Ising star of four spins with a uniform cavity mode

With Pauli matrices X, Y, Z, and no cut-off on the quanta, whose energy is the unit,
H = h + a†a + gV(a + a†), g = 0.4,
h = 0.5(X₁ + X₂ + X₃ + X₄) − 0.5(Z₁Z₂ + Z₁Z₃ + Z₁Z₄),
V = Z₁ + Z₂ + Z₃ + Z₄.
Enclose the lowest energy E.

Bounds are rounded outwards (lower ones down, upper ones up). Gaps come from the printed numbers.

h has the lowest level −2.387. With |A|² = A†A, dropping |a + gV|² leaves h − 0.16V² ≥ −4.396, where
V² = 4 + 2(Z₁Z₂ + Z₁Z₃ + Z₁Z₄ + Z₂Z₃ + Z₂Z₄ + Z₃Z₄).
The bound ignores the commutators
C = [h, V] = −i(Y₁ + Y₂ + Y₃ + Y₄),
D = [V, C] = −2(X₁ + X₂ + X₃ + X₄),
C†C = 4 + 2(Y₁Y₂ + Y₁Y₃ + Y₁Y₄ + Y₂Y₃ + Y₂Y₄ + Y₃Y₄).

Eigenstates have ⟨[H, Va]⟩ = ⟨(C − V)a − gV²⟩ = 0. Adding cg times this and its adjoint turns the square into |a + g(1 − c)V − gcC|², and leaves h − g²[(1 + c²)V² − c(1 − c)D + c²C†C]. Its lowest level, a lower bound on E for any c, is at least −4.388 at c = 0.02, −4.385 at 0.03, −4.381 at 0.05, −4.384 at 0.1 and −4.404 at 0.15 (near the best of eleven values tried, 10 ms in all). For c = 0.05 the operator is
h − 0.1604V² + 0.0076D − 0.0004C†C = −0.6432 + 0.4848(X₁ + X₂ + X₃ + X₄) − 0.0008(Y₁Y₂ + Y₁Y₃ + Y₁Y₄ + Y₂Y₃ + Y₂Y₄ + Y₃Y₄) − 0.8208(Z₁Z₂ + Z₁Z₃ + Z₁Z₄) − 0.3208(Z₂Z₃ + Z₂Z₄ + Z₃Z₄).

The adiabatic bound works with the coordinate q = (a + a†)/2 instead. The zero-point energy of an oscillator of frequency κ gives a†a ≥ (1 − κ²)q² − (1 − κ)/2, and what is left can be minimized at each q. The lowest level of h + 0.8qV is concave in q, so it lies above its chords, and its slope is at most 3.2 in size. At q = 0, ±0.25, …, ±2 it is at least −2.388, −2.88, −3.565, −4.29, −5.036, −5.795, −6.564, −7.338, −8.117. With κ = 0.1 the worst piece is −1.92 − 3.096q + 0.99q² − 0.45, at q ≈ 1.564, so E ≥ −4.791. A finer and wider grid gives −4.790 at κ = 0.1, and a coherent state at q = 1.5625 gives E ≤ −4.314.

Ritz gives −3.190 with 1 quantum, −3.678 with 2, −4.146 with 4 and −4.3220 with 8. From below, E ≥ x if every 16×16 pivot Fₙ = h + n − x − (n + 1)g²VFₙ₊₁⁻¹V is positive, where a completed square shows Fₙ ≥ n/2 for large n. With that and Ritz at 26 quanta, E is in [−4.3263507, −4.3263506] (60 ms). Relative to the shift from h's level (≈ 1.94) the gaps are 3.6% (square), 2.8% (commutator) and 24% (adiabatic).

uncertified means | h | V² | D | C†C
lowest level at c = 0 | −2.06 | 14.57 | 2.86 | 2.65
at c = 0.05 | −2.05 | 14.67 | 2.75 | 2.72
Ritz state, with ⟨a†a⟩ ≈ 2.4 | −1.94 | 15.09 | 2.14 | 3.92

As g varies, with the lower bounds on the left:
g | square | commutator (c) | adiabatic (κ) | E | coherent state
0.1 | −2.482 | −2.477 (0.2) | −2.597 (0.7) | [−2.460, −2.459] | −2.388
0.2 | −2.798 | −2.783 (0.15) | −3.048 (0.4) | [−2.728, −2.727] | −2.656
0.3 | −3.416 | −3.397 (0.1) | −3.754 (0.2) | [−3.329, −3.328] | −3.301
0.4 | −4.396 | −4.381 (0.05) | −4.790 (0.1) | [−4.327, −4.326] | −4.314
0.6 | −7.442 | −7.433 (0.03) | −7.889 (0.05) | [−7.404, −7.403] | −7.398
0.8 | −11.852 | −11.846 (0.02) | −12.326 (0) | [−11.828, −11.827] | −11.821